Weighted cluster bounds for the ionic t–V model on the honeycomb bilayer at n = 1/2

Spinless fermions move on an infinite two-dimensional lattice with sites A, B, C and D in each cell. Each cell's bonds, with the far end's cell offset in brackets, are of two types:
  α: A–B, C–D, B–A(1,0), D–C(1,0), B–A(0,1), D–C(0,1), with t = 1, V = 2
  β (between the layers): A–C, B–D, with t = 0.5, V = 1
Each site has four bonds.

  H = Σ_bonds [−t T_ij + V q_i q_j] + Σ_sites ε q_i,

with T_ij = c†_i c_j + h.c. and q_i = n_i − ½. Here ε = 0.5 on A and D; ε = −0.5 on B and C. There are n = 1/2 fermions per site, or 2 per cell, and e is the ground-state energy per site. How well do clusters of 2 to 14 sites bound e from below?

Bounds are rounded outwards (lower ones down, upper ones up), and levels are rounded down unless marked “about”. Unless stated otherwise, gaps and percentages come from the printed numbers.

Single bonds. Sharing each site's terms equally among its bonds writes H as a sum of two-site operators h.
  α, 6 per cell (1 = A, 2 = B): h = −T_12 + 2 q_1 q_2 + 0.125 q_1 − 0.125 q_2. With N = 0 to 2 fermions the lowest levels are 0.5, −0.5 − 0.125√65 ≥ −1.5078 and 0.5.
  β, 2 per cell (1 = A, 2 = C): h = −0.5 T_12 + q_1 q_2 + 0.125 q_1 − 0.125 q_2. The levels are 0.25, −0.25 − 0.125√17 ≥ −0.7654 and 0.25.
The minima add, so e ≥ [6 × (−1.5078) + 2 × (−0.7654)]/4 = −2.6444.

Upper bounds come from trial states. Uncorrelated sites, filled at random so as to minimize just the on-site terms, have energy −1.125. A Hartree–Fock state with about equal densities on equivalent sites gives e ≤ −1.3695. Separate strips holding 11/12 of the bonds, in matrix-product states of bond dimension 50, give e ≤ −1.3431. A gap is the distance from a lower bound to −1.3695, relative to the energy −1.125 + 1.3695 = 0.2445 gained over the uncorrelated sites.

Anderson's clusters. Averaging a ground state over the lattice's symmetries keeps its energy and gives equivalent terms equal means. The equivalent sites are A ~ D and B ~ C. So if a cluster operator h has the same total coefficient, for each type of term, as one cell of H − μ Σ q_i, then 4e = ⟨h⟩, which is at least the lowest level λ of h over all sectors of particle number. Each bound has its own best μ, and a cluster's means refer to a mixture of the lowest states of h with the right density. The table gives the lower bound on e when each total is shared equally, and when the shares are optimized. Sites are named by position, so B10 is site B of cell (1,0).
row | sites | shape | bonds | largest sector | equal weights | optimized | gap | seconds
(a) | A00 B00 C00 | path | 1α 1β | 3 | −2.2912 | −2.2911 | 377% | <0.1
(b) | A00 B00 C00 D00 | 4-ring | 2α 2β | 6 | −2.2799 | −2.2799 | 372% | <0.1
(c) | A00 B00 D00 A01 | star | 2α 1β | 6 | −1.6337 | −1.6277 | 106% | <0.1
(d) | A00 B00 C00 D00 A01 | 4-ring, one dangling site | 3α 2β | 10 | −1.8090 | −1.6167 | 101% | 0.1
(e) | A00 B00 D00 A01 A10 | star | 3α 1β | 10 | −1.4326 | −1.4325 | 26% | <0.1
(f) | A00 B00 C00 D00 A01 C01 | two 4-rings | 4α 3β | 20 | −1.7262 | −1.6034 | 96% | <0.1
(g) | A00 B00 C00 D00 A01 A10 | 4-ring, two dangling sites | 4α 2β | 20 | −1.5900 | −1.4253 | 23% | 0.1
(h) | A00 B00 C00 D00 A01 C01 A10 | two 4-rings, one dangling site | 5α 3β | 35 | −1.5856 | −1.4188 | 20% | 0.2
(i) | A00 B00 C00 D00 A01 C01 A10 C10 | three 4-rings | 6α 4β | 70 | −1.5486 | −1.4072 | 15% | 0.1
(j) | B00 D00 A01 B01 C01 D01 A10 B10 A11 | two 4-rings, 6-ring | 8α 3β | 126 | −1.5596 | −1.5427 | 71% | 0.3
(k) | A00 B00 C00 D00 A01 B01 C01 A10 C10 | three 4-rings, one dangling site | 7α 4β | 126 | −1.5511 | −1.4042 | 14% | 0.6
(l) | B00 D00 A01 B01 C01 D01 A10 B10 C10 A11 | three 4-rings, 6-ring | 9α 4β | 252 | −1.5911 | −1.5402 | 70% | 1
(m) | A01 B01 C01 D01 A02 C02 B10 A11 B11 C11 | three 4-rings, two dangling sites | 8α 4β | 252 | −1.4975 | −1.3967 | 11% | 0.7
(n) | B00 D00 A01 B01 C01 D01 A10 B10 C10 D10 A11 C11 | six 4-rings, two 6-rings | 12α 6β | 924 | −1.5366 | −1.5366 | 68% | 0.3
(o) | A01 B01 C01 D01 A02 C02 B10 D10 A11 B11 C11 D11 | five 4-rings | 10α 6β | 924 | −1.5297 | −1.3939 | 10% | 1
(p) | A00 B00 C00 D00 A01 B01 C01 D01 A10 B10 C10 D10 A11 C11 | seven 4-rings, two 6-rings | 14α 7β | 3432 | −1.5112 | −1.4011 | 13% | 12
(q) | A01 B01 C01 D01 A02 C02 A10 B10 D10 A11 B11 C11 D11 A20 | five 4-rings, two dangling sites | 12α 6β | 3432 | −1.4926 | −1.3895 | 8.2% | 8
With equal weights (d), (f), (g), (h), (i), (j), (k), (l), (m), (n), (o), (p) and (q) each lose to some smaller cluster. Optimized, (g) with 6 sites beats every equal-weight row. At equal size, optimized (c) beats (b), (e) beats (d), (g) beats (f), (m) beats (l), (o) beats (n) and (q) beats (p) despite having fewer bonds.

Number the sites as listed, from 1. Row (c) has bonds α 12 24, β 23. Its optimized weights, at μ = 1.66, round to
  h = −6(T_12 + T_24)/2 − T_23 + 12(q_1 q_2 + q_2 q_4)/2 + 2 q_2 q_3 − 1.99(q_1 + q_4)/2 − 0.33 q_3 − 4.32 q_2.
With 0, 1, 2, … fermions the lowest levels are about 6.82, −6.511, −6.24, −6.509, 0.18. The proved minimum gives e ≥ −6.5113/4 ≥ −1.6279. A separate certificate, not shown, has less rounded coefficients, and its own minimum over all particle numbers gives −1.6277.

Row (f) has bonds α 12 25 34 46, β 13 24 56. Its optimized weights, at μ = 0, round to
  h = −3(T_12 + T_25)/2 − 3(T_34 + T_46)/2 + 0.01(T_13 + T_56)/2 − 1.01 T_24 + 6(q_1 q_2 + q_2 q_5)/2 + 6(q_3 q_4 + q_4 q_6)/2 − 0.48(q_1 q_3 + q_5 q_6)/2 + 2.48 q_2 q_4 − 1.13(q_1 + q_5)/2 + 2.13 q_4 − 2.13 q_2 + 1.13(q_3 + q_6)/2.
The levels are about 3.50, −3.91, −6.412, −6.414, −6.412, −3.91, 3.50. The proved minimum gives e ≥ −6.4139/4 ≥ −1.6035. A separate certificate with less rounded coefficients gives −1.6034.

Row (g) has bonds α 12 25 26 34, β 13 24. Its optimized weights, at μ = 2.15, round to
  h = −1.81 T_12 − 4.05(T_25 + T_26)/2 − 0.14 T_34 − 0.08 T_13 − 0.92 T_24 + 5.18 q_1 q_2 + 6.99(q_2 q_5 + q_2 q_6)/2 − 0.17 q_3 q_4 + 0.09 q_1 q_3 + 1.91 q_2 q_4 − 1.17 q_1 − 0.16 q_4 − 1.97(q_5 + q_6)/2 − 5.29 q_2 − 0.01 q_3.
The levels are about 7.80, −5.698, −5.702, −5.57, −5.702, −5.694, −0.80. The proved minimum gives e ≥ −5.7021/4 ≥ −1.4256. A separate certificate with less rounded coefficients gives −1.4253.

Row (i) has bonds α 12 25 27 34 46 48, β 13 24 56 78. In its certificate, at μ = 0, h is the sum over rows of the coefficient times the average of the operators.
operators | equal share | mean at equal shares (uncertified) | optimized coefficient, rounded
T_ij on α bonds, total −6:
  T_12, T_25, T_27 | 1/2 | 0.45 | −3
  T_34, T_46, T_48 | 1/2 | 0.45 | −3
T_ij on β bonds, total −1:
  T_13, T_56, T_78 | 3/4 | 0.23 | −0.13
  T_24 | 1/4 | 0.01 | −0.87
q_i q_j on α bonds, total 12:
  q_1 q_2, q_2 q_5, q_2 q_7 | 1/2 | −0.18 | 6
  q_3 q_4, q_4 q_6, q_4 q_8 | 1/2 | −0.18 | 6
q_i q_j on β bonds, total 2:
  q_1 q_3, q_5 q_6, q_7 q_8 | 3/4 | −0.19 | −0.65
  q_2 q_4 | 1/4 | −0.10 | 2.65
q_i on A and D, total 1:
  q_1, q_5, q_7 | 3/4 | −0.42 | −1.55
  q_4 | 1/4 | −0.31 | 2.55
q_i on B and C, total −1:
  q_2 | 1/4 | 0.31 | −2.55
  q_3, q_6, q_8 | 3/4 | 0.42 | 1.55
The levels are about 3.50, −4.01, −5.631, −5.52, −5.628, −5.52, −5.631, −4.01, 3.50. The proved minimum gives e ≥ −5.6306/4 ≥ −1.4077. A separate certificate with less rounded coefficients gives −1.4072. Equal weights let ⟨T_13⟩ exceed ⟨T_24⟩ by 0.22, and the optimum brings both to about 0.13.

Reweighting (i) gains 0.1414, or 79% of its gap at equal weights. By the unrounded bounds of separate runs, reweighting only q_i q_j gives 75% of that gain, only q_i gives 43% and only T_ij gives 7%. Reweighting all but q_i q_j gives 80%, all but q_i gives 78% and all but T_ij gives 84%.

The gap 0.0377 of (i) splits among the terms of H by the difference of their uncertified means:
term | coefficient per site | mean in the bound | in the best trial state | part of the gap
T_ij on α bonds | −1.5 | 0.3604 | 0.2837 | 0.1151
T_ij on β bonds | −0.25 | 0.1321 | 0.1037 | 0.0071
q_i q_j on α bonds | 3 | −0.1922 | −0.2036 | −0.0342
q_i q_j on β bonds | 0.5 | −0.1490 | −0.1862 | −0.0186
q_i on A and D | 0.25 | −0.3649 | −0.4284 | −0.0159
q_i on B and C | −0.25 | 0.3649 | 0.4284 | −0.0159
These approximate parts add up to 0.0376.

Result: −1.3895 ≤ e ≤ −1.3695, a gap of 8.2%. The lower bound comes from row (q), by a separate certificate that is not shown.